Temple and Lehmann bounds for the cut-off Coulomb potential in the s wave

In the continuum in three dimensions, H = −½∇² + V(r) in atomic units, with V(r) = −1/(r + 20). Bound the lowest level E with ℓ = 0, using N-term polynomials in r times r e^(−0.1r) or in r² times r e^(−0.004r²) as reduced radial functions. Errors are relative to the binding energy.

Bounds are rounded outwards (lower ones down, upper ones up), and Temple's parameter ρ is rounded down. Errors and the gap come from the printed numbers.

Temple's bound, E ≥ ⟨H⟩ − σ²/(ρ − ⟨H⟩) with σ² = ⟨H²⟩ − ⟨H⟩², follows from (H − E)(H − ρ) ≥ 0. It needs a ρ above ⟨H⟩ and no higher than the rest of this sector's spectrum. Interval arithmetic shows V ≥ −0.01459 − 0.0001273832/sinh²(0.046r) − 0.0243153792 sech²(0.046r). That Pöschl–Teller potential, a constant plus ½[α²s(s − 1)/sinh²(αr) − α²b(b + 1) sech²(αr)] with α = 0.046, s = 0.86 and b = 4.32, adds ½[−α²(b − s − 2n)²] to that constant for n nodes. It therefore has its second level at −0.01459 + ½[−(0.046·1.46)²] ≈ −0.016845, so take ρ = −0.0169. For reference, node counting gives −0.025669938 < E < −0.025669937. The tables give the N-term Ritz upper bound, that state's variance and Temple bound, and Lehmann's lower bound. Brackets give errors from the middle of the node count's interval.

For u = r e^(−0.1r), Hu/u = 0.1/r − 0.005 − 1/(20 + r). ⟨1/r⟩ = 0.1 and ⟨1/(20 + r)⟩ ≈ 0.03015304, so ⟨H⟩ ≈ −0.02515304. The square is 0.01/r² − 0.001/r + 0.000025 − 0.2/(r(20 + r)) + 0.01/(20 + r) + 1/(20 + r)², so ⟨H²⟩ ≈ 0.0002000000 − 0.0001000000 + 0.0000250000 − 0.0006984696 + 0.0003015304 + 0.0009540880 ≈ 0.0006821488 and σ² ≈ 0.000049473. Temple subtracts 0.000049473/0.0082530 ≈ 0.005995.
With u normalized and ru added, the matrices of 1, H and H² are S ≈ [[1, 15], [15, 300]], H ≈ [[−0.025153, −0.371939], [−0.371939, −6.56122]] and G ≈ [[0.000682149, 0.00886211], [0.00886211, 0.155156]]. From the unrounded entries, Ritz's equation is λ² + 0.0393194λ + 0.000355943 ≈ 0. Lehmann's bound, the best Temple bound in the span, is the root below ρ of det(G − ρH − λ(H − ρS)), here λ² − 0.0804479λ − 0.00275635 ≈ 0.
N | Ritz | its σ² | its Temple bound | Lehmann
1 | −0.02515 (2.0%) | 0.0000495 | −0.0312 (22%) | −0.0312 (22%)
2 | −0.02518 (1.9%) | 0.0000651 | −0.0331 (29%) | −0.02592 (0.97%)
3 | −0.025494 (0.69%) | 0.0000164 | −0.0275 (7.1%) | −0.02578 (0.43%)
4 | −0.0256465 (0.091%) | 9.87×10⁻⁷ | −0.025760 (0.35%) | −0.025698 (0.11%)
6 | −0.0256685 (0.0056%) | 7.46×10⁻⁷ | −0.025754 (0.33%) | −0.025684 (0.055%)
8 | −0.02566965 (0.0011%) | 1.04×10⁻⁷ | −0.025682 (0.047%) | −0.0256715 (0.0061%)
At N = 8 (1.3 s), the Ritz state's innermost 1% of probability carries 86% of σ², and its outermost 1% carries 3%. The node count's ρ = −0.01619 would take Lehmann's bound to −0.0256713 (0.0053%).

For u = r e^(−0.004r²), Hu/u = 0.012 − 0.000032r² − 1/(20 + r). ⟨r²⟩ = 375/2 = 187.5 and ⟨1/(20 + r)⟩ ≈ 0.03147154, so ⟨H⟩ ≈ −0.02547154. The square is 0.000144 − 0.000000768r² + 0.000000001024r⁴ − 0.024/(20 + r) + 0.000064r²/(20 + r) + 1/(20 + r)², so ⟨H²⟩ ≈ 0.000144000 − 0.000144000 + 0.000060000 − 0.000755317 + 0.000333074 + 0.001016269 ≈ 0.000654026 and σ² ≈ 5.227×10⁻⁶. Temple subtracts (5.227×10⁻⁶)/0.008572 ≈ 0.0006098.
Adding r²u gives S ≈ [[1, 187.5], [187.5, 58593.8]], H ≈ [[−0.0254715, −4.82928], [−4.82928, −1227.81]] and G ≈ [[0.000654026, 0.12522], [0.12522, 28.6594]]. From the unrounded entries, Ritz's equation is λ² + 0.0387972λ + 0.000339302 ≈ 0. Lehmann's is λ² + 0.0331599λ + 0.000184741 ≈ 0.
N | Ritz | its σ² | its Temple bound | Lehmann
1 | −0.02547 (0.78%) | 5.23×10⁻⁶ | −0.02609 (1.6%) | −0.02609 (1.6%)
2 | −0.025481 (0.74%) | 5.314×10⁻⁶ | −0.02611 (1.7%) | −0.02608 (1.6%)
3 | −0.025651 (0.074%) | 1.26×10⁻⁶ | −0.02580 (0.51%) | −0.02579 (0.47%)
4 | −0.025652 (0.070%) | 1.15×10⁻⁶ | −0.02579 (0.47%) | −0.02578 (0.43%)
6 | −0.0256661 (0.015%) | 4.20×10⁻⁷ | −0.025715 (0.18%) | −0.025711 (0.16%)
8 | −0.0256686 (0.0052%) | 2.05×10⁻⁷ | −0.025692 (0.086%) | −0.025691 (0.082%)
At N = 8 (1.6 s), the Ritz state's innermost 1% of probability carries 40% of σ², and its outermost 1% carries 6%.

With ρ = −0.0169, the tables give at best −0.0256715 ≤ E ≤ −0.02566965, a gap of 0.0072%.